Low levels of a sum of inverse powers in four dimensions, bounded by tangent power laws

In the continuum in four dimensions, H = −∇² + V(r) (ħ = 1, mass ½), with V(r) = −2/r − 0.25/r^(3/2). A level (n,ℓ) has n radial nodes and angular momentum ℓ. Bound (0,0), (0,1), (1,0), (0,2), (1,1), (2,0), (0,4), (1,3) and (3,0), with errors relative to each level's binding energy.

Bounds are rounded outwards (lower ones down, upper ones up). Errors and gaps come from the printed numbers.

Here V′ = 0.375/r^(5/2) + 2/r² is positive, and V″ = −0.9375/r^(7/2) − 4/r³. If V is a convex function of h(r), each tangent c + a h lies below V and bounds every level from below, by min–max. Concavity gives upper bounds. Any contact radius t is valid. The tables round the best t, and give the tangent's a and c, the level in the potential a h, and the bound that results. Errors are measured from the middle of the node count's intervals, in the last table.

For h = −1/r, rV″ + 2V′ = −0.1875/r^(5/2) is negative, so V is concave in h. Then a = 0.375/√t + 2 and c = 0.125/t^(3/2). The Coulomb levels give E ≤ c − 0.25a²/N², with N = n + ℓ + 1.5. This is best where t³V′ = 0.375√t + 2t equals 2N².
level | N | t | a | c | level of a h | upper | error
(0,0) | 1.5 | 1.99 | 2.2658 | 0.0445 | −0.5704 | −0.525 | 2.8%
(0,1) | 2.5 | 5.8 | 2.1557 | 0.00895 | −0.18588 | −0.1769 | 0.87%
(1,0) | 2.5 | 5.8 | 2.1557 | 0.00895 | −0.18588 | −0.1769 | 3.7%
(0,2) | 3.5 | 11.6 | 2.1101 | 0.003164 | −0.090868 | −0.08770 | 0.42%
(1,1) | 3.5 | 11.6 | 2.1101 | 0.00316 | −0.09087 | −0.0877 | 1.6%
(2,0) | 3.5 | 11.6 | 2.1101 | 0.00316 | −0.09087 | −0.0877 | 3.6%
(0,4) | 5.5 | 29 | 2.069636 | 0.0008004 | −0.0353999 | −0.034599 | 0.17%
(1,3) | 5.5 | 29 | 2.069636 | 0.0008004 | −0.0353999 | −0.03459 | 0.59%
(3,0) | 4.5 | 19.4 | 2.08514 | 0.00146 | −0.05368 | −0.0522 | 3.5%

For h = −1/r^(3/2), rV″ + 5V′/2 = 1/r² is positive, so V is convex in h. Then a = 0.25 + 4√t/3 and c = −2/(3t). By scaling, E ≥ c + ε a⁴, where ε is a node-count bound for −∇² − 1/r^(3/2).
level | ε | t | a | c | level of a h | lower | error
(0,0) | −0.017801 | 1.57 | 1.92066 | −0.4246 | −0.2422 | −0.667 | 24%
(0,1) | −0.00062845 | 5.1 | 3.261 | −0.1307 | −0.0711 | −0.202 | 13%
(1,0) | −0.0017443 | 3.6 | 2.780 | −0.1852 | −0.1042 | −0.290 | 58%
(0,2) | −0.000074616 | 10.6 | 4.591 | −0.06289 | −0.03315 | −0.0961 | 9.1%
(1,1) | −0.00014243 | 8.5 | 4.1373 | −0.07843 | −0.04173 | −0.1202 | 35%
(2,0) | −0.00034461 | 6.3 | 3.59664 | −0.10582 | −0.05767 | −0.1635 | 80%
(0,4) | −0.0000044912 | 28 | 7.30534 | −0.023810 | −0.012792 | −0.0367 | 5.9%
(1,3) | −0.0000065197 | 24 | 6.782 | −0.02778 | −0.01379 | −0.0416 | 20%
(3,0) | −0.000097815 | 9.7 | 4.4026 | −0.06873 | −0.03675 | −0.1055 | 95%

A validated node count gives the true levels. They are shown with the gap between the best bounds above, the uncertified mean radius, and the local power 1 + rV″/V′ there:
level | E between | envelope gap | ⟨r⟩ | power
(0,0) | −0.5399 and −0.5398 | 26% | 2.62 | −1.05
(0,1) | −0.17846 and −0.17845 | 14% | 6.94 | −1.03
(1,0) | −0.18367 and −0.18366 | 62% | 8.14 | −1.03
(0,2) | −0.088074 and −0.088073 | 9.5% | 13.3 | −1.02
(1,1) | −0.08911 and −0.08910 | 36% | 15.5 | −1.02
(2,0) | −0.09102 and −0.09101 | 83% | 16.6 | −1.02
(0,4) | −0.0346565 and −0.0346564 | 6.1% | 31.9 | −1.02
(1,3) | −0.034795 and −0.034794 | 20% | 36.1 | −1.02
(3,0) | −0.05408 and −0.05407 | 99% | 28.0 | −1.02

Of the eight steps between these levels in order of energy, the envelopes prove (0,0) < (1,0), (0,1) < (2,0) and (3,0) < (1,3).